Is the CCSD density matrix that of any state? BiH₂⁺ with H1–Bi–H2 at 180°, (6e, 6o)

The model geometry is C2v, with these bond lengths in Å: each Bi–H 1.79. Angle: H1–Bi–H2 89°. From there the angle H1–Bi–H2 is set to 180°. H is the Coulomb Hamiltonian of 6 electrons in the 6 natural orbitals of a ¹A₁ CASSCF/def2-SVP (core potential on Bi) solution, with 9 inner orbitals (4 a₁, 1 a₂, 2 b₁, 2 b₂) kept full. This finite model is defined by its integrals in double precision, and its lower bounds say nothing about the continuum.

Orbitals (C2v labels; main atomic weights):
1 (a₁): Bi 6s
2 (b₂): σ(Bi–H); Bi 6p 50%, H 1s 48%
3 (a₁): nonbonding; Bi 6p 61%, H 1s 35%
4 (a₁): σ*(Bi–H); H 1s 52%, Bi 6p 37%
5 (b₁): Bi 6pπ
6 (b₂): σ*(Bi–H); H 1s 52%, Bi 6p 46%

The determinant Φ with occupations |222000⟩ lies at −214.2245 hartree. E is H's lowest singlet eigenvalue, in millihartree (mEh) from there, and −E will be called the correlation energy. Which positivity conditions do the CCSD moments break, and does that take the CCSD energy below E?

Energy bounds are rounded outwards (lower ones down, upper ones up), and the Hartree–Fock, MP2, CCSD and CCSD(T) energies towards E. The bounds' gaps, and the percentages that follow, come from the printed numbers.

⟨H⟩ is linear in the one- and two-electron density matrices (the moments), so its minimum under conditions that every state obeys is a lower bound, here certified in interval arithmetic. The minimizing moments are called the optimum. With annihilators a, occupations n = a†a and their total N, ⟨B†B⟩ ≥ 0 for any linear combination B of monomials aa (D), a†a† (Q) or a†a (G). For aaa (T1) or a†aa (T2), the three-electron terms cancel in ⟨B†B + BB†⟩ ≥ 0. The moments are spin-invariant, and obey the sum rules ⟨X(N − 6)⟩ = ⟨XS_z⟩ = 0 for X = 1 or a†a.

Full CI (56 ¹A₁ functions) gives a state Ψ with the leading weights |222000⟩ 0.690, |220200⟩ 0.219, |211101⟩ 0.039, |220020⟩ 0.019, |121020⟩ 0.0095, |202200⟩ 0.0063. Ψ proves E ≤ −93.232 and is numerically exact, so a lower bound's gap to that is its own slack. MP2, CCSD (iterated from the CISD amplitudes) and CCSD(T) are floating-point values for the same H, on the restricted Hartree–Fock solution that Φ relaxes to. Its HOMO–LUMO gap is 0.24 hartree. In mEh from Φ, it lies at −12.282, MP2 at −47.201, CCSD at −92.377 and CCSD(T) at −95.130.

The CCSD moments are symmetrized matrix elements between its left (Λ) and right states. They obey the sum rules and give its energy, but since the two states differ, squares need not be positive. Like the optima, they are uncertified. In this selection, n with no arrow counts both spins, and S is an orbital's spin.
rounded mean of | Ψ | CCSD | DQG+T1+T2 | DQG
n₁ | 1.973 | 1.973 | 1.972 | 1.958
n₂ | 1.932 | 1.939 | 1.932 | 1.923
n₃ | 1.462 | 1.432 | 1.459 | 1.369
n₄ | 0.506 | 0.540 | 0.507 | 0.572
n₅ | 0.074 | 0.062 | 0.076 | 0.124
n₆ | 0.054 | 0.055 | 0.054 | 0.054
a†₄↑a†₄↓a₃↓a₃↑ | −0.394 | −0.409 | −0.393 | −0.379
a†₅↑a†₅↓a₃↓a₃↑ | −0.117 | −0.097 | −0.120 | −0.101
a†₅↑a†₅↓a₁↓a₁↑ | −0.082 | −0.081 | −0.082 | −0.113
S₄·S₆ | −0.025 | −0.028 | −0.025 | −0.026
S₂·S₃ | −0.025 | −0.028 | −0.025 | −0.022

An eigenvalue is the least value of a condition's mean square over B with coefficients of norm 1. For the CCSD moments:
condition | eigenvalue | its operator B
D | −0.0028 | 0.65 a₆↓a₆↑ − 0.57 a₄↓a₄↑ + 0.37 a₅↓a₅↑ − 0.28 a₃↓a₃↑ + 0.11 a₆↓a₂↑ + …
Q | −0.0025 | 0.61 a†₁↑a†₁↓ + 0.55 a†₂↑a†₂↓ − 0.35 a†₃↑a†₃↓ + 0.22 a†₁↑a†₃↓ − 0.22 a†₁↓a†₃↑ + …
G | −0.0029 | 0.51 a†₂↑a₆↑ + 0.51 a†₂↓a₆↓ + 0.42 a†₃↑a₄↑ + 0.42 a†₃↓a₄↓ + 0.23 a†₄↑a₃↑ + …
T1 | −0.0042 | 0.76 a₅↑a₃↓a₃↑ + 0.47 a₅↑a₄↓a₄↑ − 0.23 a₅↑a₁↓a₁↑ − 0.20 a₅↑a₄↓a₃↑ + 0.20 a₅↑a₄↑a₃↓ + …
T2 | −0.0087 | 0.51 a†₃↓a₄↓a₄↑ − 0.43 n₄↓a₃↑ − 0.43 n₄↑a₃↑ + 0.24 n₃↓a₃↑ − 0.20 n₆↑a₃↑ + …

CCSD violates D, for example on orbitals 4 [σ*(Bi–H)] and 5 [Bi 6pπ]. For B = a₅↑a₄↑, B†B = n₄↑n₅↑ has the mean 0.0034 in Ψ, but −0.0006 in CCSD.

CCSD violates Q, for example on orbitals 2 [σ(Bi–H)], 3 [nonbonding] and 6 [σ*(Bi–H)]. Take B₁ = a†₆↑a†₆↓, B₂ = a†₃↑a†₃↓ and B₃ = a†₂↑a†₂↓.
rounded mean of | Ψ | CCSD
B₁†B₁ = (1−n₆↑)(1−n₆↓) = 1 − n₆↑ − n₆↓ + n₆↑n₆↓ | 0.9524 | 0.9501
B₂†B₂ = (1−n₃↑)(1−n₃↓) = 1 − n₃↑ − n₃↓ + n₃↑n₃↓ | 0.2433 | 0.2545
B₃†B₃ = (1−n₂↑)(1−n₂↓) = 1 − n₂↑ − n₂↓ + n₂↑n₂↓ | 0.0130 | 0.0082
B₁†B₂ = a₆↓a₆↑a†₃↑a†₃↓ = a†₃↑a†₃↓a₆↓a₆↑ | −0.0098 | −0.0150
B₁†B₃ = a₆↓a₆↑a†₂↑a†₂↓ = a†₂↑a†₂↓a₆↓a₆↑ | −0.0708 | −0.0715
B₂†B₃ = a₃↓a₃↑a†₂↑a†₂↓ = a†₂↑a†₂↓a₃↓a₃↑ | 0.0381 | 0.0339
For B = B₁ − 2B₂ + 12B₃, the last column gives ⟨B†B⟩ = 0.9501 + 4×0.2545 + 144×0.0082 + 4×0.0150 − 24×0.0715 − 48×0.0339 = −0.1343, against 0.3088 in Ψ.

CCSD violates G, for example on orbitals 2 [σ(Bi–H)], 3 [nonbonding] and 4, 6 [σ*(Bi–H)]. Take B₁ = a†₆↑a₂↓, B₂ = a†₃↑a₄↓ and B₃ = a†₂↑a₆↓.
rounded mean of | Ψ | CCSD
B₁†B₁ = n₂↓(1−n₆↑) = n₂↓ − n₂↓n₆↑ | 0.9581 | 0.9607
B₂†B₂ = (1−n₃↑)n₄↓ = n₄↓ − n₃↑n₄↓ | 0.2379 | 0.2562
B₃†B₃ = (1−n₂↑)n₆↓ = n₆↓ − n₂↑n₆↓ | 0.0187 | 0.0188
B₁†B₂ = a†₂↓a₆↑a†₃↑a₄↓ = −a†₂↓a†₃↑a₆↑a₄↓ | −0.1008 | −0.1021
B₁†B₃ = a†₂↓a₆↑a†₂↑a₆↓ = −a†₂↑a†₂↓a₆↓a₆↑ | 0.0708 | 0.0715
B₂†B₃ = a†₄↓a₃↑a†₂↑a₆↓ = −a†₂↑a†₄↓a₆↓a₃↑ | −0.0601 | −0.0675
For B = B₁ − 4B₂ − 16B₃, the last column gives ⟨B†B⟩ = 0.9607 + 16×0.2562 + 256×0.0188 + 8×0.1021 − 32×0.0715 − 128×0.0675 = −0.2385, against 0.3997 in Ψ.

CCSD violates T1, for example on orbitals 1 [Bi 6s], 3 [nonbonding], 4 [σ*(Bi–H)] and 5 [Bi 6pπ]. Take B₁ = a₅↑a₄↓a₄↑, B₂ = a₅↑a₃↓a₃↑ and B₃ = a₅↑a₁↓a₁↑ (braces are anticommutators).
rounded mean of | Ψ | CCSD
{B₁†, B₁} = n₄↑n₄↓n₅↑ + (1−n₄↑)(1−n₄↓)(1−n₅↑) = 1 − n₄↑ − n₄↓ − n₅↑ + n₄↑n₄↓ + n₄↑n₅↑ + n₄↓n₅↑ | 0.6965 | 0.6744
{B₂†, B₂} = n₃↑n₃↓n₅↑ + (1−n₃↑)(1−n₃↓)(1−n₅↑) | 0.2257 | 0.2487
{B₃†, B₃} = n₁↑n₁↓n₅↑ + (1−n₁↑)(1−n₁↓)(1−n₅↑) | 0.0201 | 0.0138
{B₁†, B₂} = [n₅↑ + (1−n₅↑)]a†₄↑a†₄↓a₃↓a₃↑ = a†₄↑a†₄↓a₃↓a₃↑ | −0.3940 | −0.4093
{B₁†, B₃} = [n₅↑ + (1−n₅↑)]a†₄↑a†₄↓a₁↓a₁↑ = a†₄↑a†₄↓a₁↓a₁↑ | −0.0089 | −0.0078
{B₂†, B₃} = [n₅↑ + (1−n₅↑)]a†₃↑a†₃↓a₁↓a₁↑ = a†₃↑a†₃↓a₁↓a₁↑ | 0.0109 | 0.0139
For B = 3B₁ + 5B₂ − 3B₃, the last column gives ⟨B†B + BB†⟩ = 9×0.6744 + 25×0.2487 + 9×0.0138 − 30×0.4093 + 18×0.0078 − 30×0.0139 = −0.1443, against 0.1051 in Ψ.

CCSD violates T2, for example on orbitals 3 [nonbonding] and 4, 6 [σ*(Bi–H)]. Take B₁ = a†₃↓a₆↑a₄↑, B₂ = a†₄↓a₆↑a₃↑ and B₃ = a†₆↓a₄↑a₃↑.
rounded mean of | Ψ | CCSD
{B₁†, B₁} = (1−n₃↓)n₄↑n₆↑ + n₃↓(1−n₄↑)(1−n₆↑) = n₃↓ − n₃↓n₄↑ − n₃↓n₆↑ + n₄↑n₆↑ | 0.7018 | 0.6818
{B₂†, B₂} = n₃↑(1−n₄↓)n₆↑ + (1−n₃↑)n₄↓(1−n₆↑) | 0.2261 | 0.2474
{B₃†, B₃} = n₃↑n₄↑(1−n₆↓) + (1−n₃↑)(1−n₄↑)n₆↓ | 0.0077 | 0.0051
{B₁†, B₂} = −[n₆↑ + (1−n₆↑)]a†₄↑a†₄↓a₃↓a₃↑ = −a†₄↑a†₄↓a₃↓a₃↑ | 0.3940 | 0.4093
{B₁†, B₃} = [n₄↑ + (1−n₄↑)]a†₆↑a†₆↓a₃↓a₃↑ = a†₆↑a†₆↓a₃↓a₃↑ | −0.0098 | −0.0150
{B₂†, B₃} = −[n₃↑ + (1−n₃↑)]a†₆↑a†₆↓a₄↓a₄↑ = −a†₆↑a†₆↓a₄↓a₄↑ | −0.0086 | −0.0139
For B = 3B₁ − 5B₂ − 4B₃, the last column gives ⟨B†B + BB†⟩ = 9×0.6818 + 25×0.2474 + 16×0.0051 − 30×0.4093 + 24×0.0150 − 40×0.0139 = −0.0722, against 0.1631 in Ψ.

The lower bounds L are:
conditions | L | gap over −E | seconds
DQ | −158.274 | 70% | 0.04
DQG | −104.292 | 12% | 0.09
DQG+T1 | −96.220 | 3.2% | 0.1
DQG+T1+T2 | −93.497 | 0.28% | 0.5
Each comes with an identity ⟨H⟩ − L = a sum of squares, which holds for any moments that obey the sum rules. Split by condition, the certificates found give, in mEh:
certificate | moments | D | Q | G | T1 | T2 | rounding | ⟨H⟩ − L
DQ | Ψ | 29.366 | 35.675 | – | – | – | 0.001 | 65.042
DQ | CCSD | 30.855 | 35.042 | – | – | – | 0.000 | 65.897
DQG | Ψ | 2.785 | 1.958 | 6.316 | – | – | 0.001 | 11.060
DQG | CCSD | 3.197 | 2.281 | 6.437 | – | – | 0.000 | 11.915
DQG+T1 | Ψ | 0.247 | 0.377 | 0.935 | 1.429 | – | 0.000 | 2.988
DQG+T1 | CCSD | 0.484 | 0.836 | 0.975 | 1.548 | – | 0.000 | 3.843
DQG+T1+T2 | Ψ | 0.039 | 0.012 | 0.001 | 0.019 | 0.193 | 0.001 | 0.265
DQG+T1+T2 | CCSD | 0.048 | 0.075 | 0.003 | 0.110 | 0.884 | 0.000 | 1.120

CCSD is at least 0.855 mEh above E (about 0.92% of −E), although no state has its moments. Only DQG+T1+T2 shows that CCSD(T) is below E, and puts it at least 1.633 mEh below (about 1.8% of −E). MP2 is at least 46.031 mEh above E (about 49% of −E).